Rotating before bounding: the Majorana–Hubbard model on a graph of six sites and six bonds

The γᵢ are Hermitian, with γᵢγⱼ + γⱼγᵢ = 2δᵢⱼ, and act on 8 states, of both fermion parities. A string is a Hermitian product such as iγ₁γ₂, and squares to 1. Enclose the lowest eigenvalue E₀ of
  (a) H = iγ₁γ₂ − 2iγ₂γ₃ − 2iγ₂γ₄ − 2iγ₃γ₅ − 2iγ₄γ₅ + iγ₅γ₆ + 3γ₂γ₃γ₄γ₅
  (b) H = 2iγ₁γ₂ − iγ₂γ₃ − iγ₂γ₄ − iγ₃γ₅ − iγ₄γ₅ + 2iγ₅γ₆ − 2γ₂γ₃γ₄γ₅

Bounds, including intermediate ones, are rounded outwards (lower ones down, upper ones up). Percentages come from the rounded numbers as printed.

(a) A sum Σ aP of mutually anticommuting strings squares to Σ a², so it is at least −√(Σ a²). Splitting the terms into such groups,
  iγ₁γ₂ − 2iγ₂γ₃ − 2iγ₂γ₄ ≥ −√(1 + 4 + 4) = −3
  −2iγ₃γ₅ − 2iγ₄γ₅ ≥ −√(4 + 4) = −2√2
  3γ₂γ₃γ₄γ₅ + iγ₅γ₆ ≥ −√(9 + 1) = −√10
and E₀ ≥ −3 − 2√2 − √10 ≥ −8.9908.

A unitary U = exp(iθG/2) keeps the spectrum but changes this bound, so G and θ can be chosen to improve it. A string P that anticommutes with G becomes U†PU = cP + i·sPG, where c = cos θ and s = sin θ. G = iγ₂γ₅ with c = 0.6, s = −0.8 sends
  iγ₁γ₂ → (3i/5)γ₁γ₂ + (4i/5)γ₁γ₅, −2iγ₂γ₃ → −(6i/5)γ₂γ₃ + (8i/5)γ₃γ₅, −2iγ₂γ₄ → −(6i/5)γ₂γ₄ + (8i/5)γ₄γ₅, −2iγ₃γ₅ → −(6i/5)γ₃γ₅ − (8i/5)γ₂γ₃, −2iγ₄γ₅ → −(6i/5)γ₄γ₅ − (8i/5)γ₂γ₄, iγ₅γ₆ → (3i/5)γ₅γ₆ − (4i/5)γ₂γ₆
and gives H′ = (3i/5)γ₁γ₂ + (4i/5)γ₁γ₅ − (14i/5)γ₂γ₃ + (2i/5)γ₃γ₅ − (14i/5)γ₂γ₄ + (2i/5)γ₄γ₅ + (3i/5)γ₅γ₆ − (4i/5)γ₂γ₆ + 3γ₂γ₃γ₄γ₅.
G = iγ₃γ₄ with c = 0.6, s = −0.8 sends
  −(14i/5)γ₂γ₃ → −(42i/25)γ₂γ₃ − (56i/25)γ₂γ₄, (2i/5)γ₃γ₅ → (6i/25)γ₃γ₅ + (8i/25)γ₄γ₅, −(14i/5)γ₂γ₄ → −(42i/25)γ₂γ₄ + (56i/25)γ₂γ₃, (2i/5)γ₄γ₅ → (6i/25)γ₄γ₅ − (8i/25)γ₃γ₅
and gives H″ = (3i/5)γ₁γ₂ + (4i/5)γ₁γ₅ + (14i/25)γ₂γ₃ − (98i/25)γ₂γ₄ − (2i/25)γ₃γ₅ + (14i/25)γ₄γ₅ + (3i/5)γ₅γ₆ − (4i/5)γ₂γ₆ + 3γ₂γ₃γ₄γ₅.

Grouping again,
  (3i/5)γ₁γ₂ + (14i/25)γ₂γ₃ − (98i/25)γ₂γ₄ − (4i/5)γ₂γ₆ ≥ −4.085
  (4i/5)γ₁γ₅ + 3γ₂γ₃γ₄γ₅ + (3i/5)γ₅γ₆ ≥ −3.163
  −(2i/25)γ₃γ₅ + (14i/25)γ₄γ₅ ≥ −0.566
so E₀ ≥ −7.814.

For an upper bound, use the original H and start from the uniform mixture with iγ₂γ₃ = iγ₄γ₅ = 1. Apply U in turn for
  G = iγ₁γ₃, c₁ = 40/41, s₁ = −9/41
  G = iγ₄γ₆, c₂ = 40/41, s₂ = 9/41
Only products of the fixed strings have nonzero means in the starting state, so ⟨iγ₁γ₂⟩ = s₁ = −9/41, ⟨iγ₂γ₃⟩ = c₁ = 40/41, ⟨iγ₂γ₄⟩ = ⟨iγ₃γ₅⟩ = 0, ⟨iγ₄γ₅⟩ = c₂ = 40/41, ⟨iγ₅γ₆⟩ = −s₂ = −9/41, ⟨γ₂γ₃γ₄γ₅⟩ = −c₁c₂ = −1600/1681. This gives ⟨H⟩ = −9/41 − 2·(40/41) − 2·(40/41) − 9/41 + 3·(−1600/1681) ≤ −7.1969.

Hence −7.814 ≤ E₀ ≤ −7.1969, a gap of 8.6% of the trial energy's depth below the spectrum's mean (at 0). Numerically (uncertified) E₀ ≈ −7.2372, so the lower bound has 93% of the slack.

(b) Grouping the terms,
  2iγ₁γ₂ − iγ₂γ₃ − iγ₂γ₄ ≥ −√(4 + 1 + 1) = −√6
  −iγ₃γ₅ − iγ₄γ₅ ≥ −√(1 + 1) = −√2
  −2γ₂γ₃γ₄γ₅ + 2iγ₅γ₆ ≥ −√(4 + 4) = −2√2
and E₀ ≥ −3√2 − √6 ≥ −6.6922.

G = γ₁γ₃γ₄γ₅ with c = 0.6, s = −0.8 sends
  2iγ₁γ₂ → (6i/5)γ₁γ₂ − 1.6γ₂γ₃γ₄γ₅, −iγ₂γ₃ → −(3i/5)γ₂γ₃ − 0.8γ₁γ₂γ₄γ₅, −iγ₂γ₄ → −(3i/5)γ₂γ₄ + 0.8γ₁γ₂γ₃γ₅, 2iγ₅γ₆ → (6i/5)γ₅γ₆ − 1.6γ₁γ₃γ₄γ₆, −2γ₂γ₃γ₄γ₅ → −1.2γ₂γ₃γ₄γ₅ − (8i/5)γ₁γ₂
and gives H′ = −(2i/5)γ₁γ₂ − 2.8γ₂γ₃γ₄γ₅ − (3i/5)γ₂γ₃ − 0.8γ₁γ₂γ₄γ₅ − (3i/5)γ₂γ₄ + 0.8γ₁γ₂γ₃γ₅ − iγ₃γ₅ − iγ₄γ₅ + (6i/5)γ₅γ₆ − 1.6γ₁γ₃γ₄γ₆.
G = iγ₂γ₅ with c = 0.6, s = −0.8 sends
  −(2i/5)γ₁γ₂ → −(6i/25)γ₁γ₂ − (8i/25)γ₁γ₅, −(3i/5)γ₂γ₃ → −(9i/25)γ₂γ₃ + (12i/25)γ₃γ₅, −(3i/5)γ₂γ₄ → −(9i/25)γ₂γ₄ + (12i/25)γ₄γ₅, −iγ₃γ₅ → −(3i/5)γ₃γ₅ − (4i/5)γ₂γ₃, −iγ₄γ₅ → −(3i/5)γ₄γ₅ − (4i/5)γ₂γ₄, (6i/5)γ₅γ₆ → (18i/25)γ₅γ₆ − (24i/25)γ₂γ₆
and gives H″ = −(6i/25)γ₁γ₂ − (8i/25)γ₁γ₅ − 2.8γ₂γ₃γ₄γ₅ − (29i/25)γ₂γ₃ − (3i/25)γ₃γ₅ − 0.8γ₁γ₂γ₄γ₅ − (29i/25)γ₂γ₄ − (3i/25)γ₄γ₅ + 0.8γ₁γ₂γ₃γ₅ + (18i/25)γ₅γ₆ − (24i/25)γ₂γ₆ − 1.6γ₁γ₃γ₄γ₆.

Grouping again,
  −(6i/25)γ₁γ₂ − (29i/25)γ₂γ₃ − (29i/25)γ₂γ₄ − 1.6γ₁γ₃γ₄γ₆ ≥ −2.305
  −(8i/25)γ₁γ₅ − (3i/25)γ₃γ₅ − (3i/25)γ₄γ₅ ≥ −0.363
  0.8γ₁γ₂γ₃γ₅ − 0.8γ₁γ₂γ₄γ₅ − 2.8γ₂γ₃γ₄γ₅ − (24i/25)γ₂γ₆ + (18i/25)γ₅γ₆ ≥ −3.25
so E₀ ≥ −5.918.

For an upper bound, use the original H and start from the uniform mixture with iγ₁γ₂ = iγ₅γ₆ = −1. Apply U in turn for
  G = γ₁γ₃γ₄γ₅, c₁ = 15/17, s₁ = 8/17
  G = iγ₃γ₆, c₂ = 24/25, s₂ = −7/25
  G = iγ₁γ₄, c₃ = 15/17, s₃ = 8/17
  G = iγ₄γ₆, c₄ = 24/25, s₄ = −7/25
Then ⟨iγ₁γ₂⟩ = −c₁c₃ = −225/289, ⟨iγ₂γ₃⟩ = 0, ⟨iγ₂γ₄⟩ = c₁s₃c₄ = 576/1445, ⟨iγ₃γ₅⟩ = −c₁s₂ = 21/85, ⟨iγ₄γ₅⟩ = −c₁c₂s₄ = 504/2125, ⟨iγ₅γ₆⟩ = −c₁c₂c₄ = −1728/2125, ⟨γ₂γ₃γ₄γ₅⟩ = s₁c₂c₃c₄ − s₂s₃c₄ = 91968/180625. This gives ⟨H⟩ = 2·(−225/289) − 576/1445 − 21/85 − 504/2125 + 2·(−1728/2125) − 2·(91968/180625) ≤ −5.0846.

Hence −5.918 ≤ E₀ ≤ −5.0846, a gap of 16% of the trial energy's depth below the spectrum's mean (at 0). Numerically E₀ ≈ −5.4641, so the lower bound has 54% of the slack.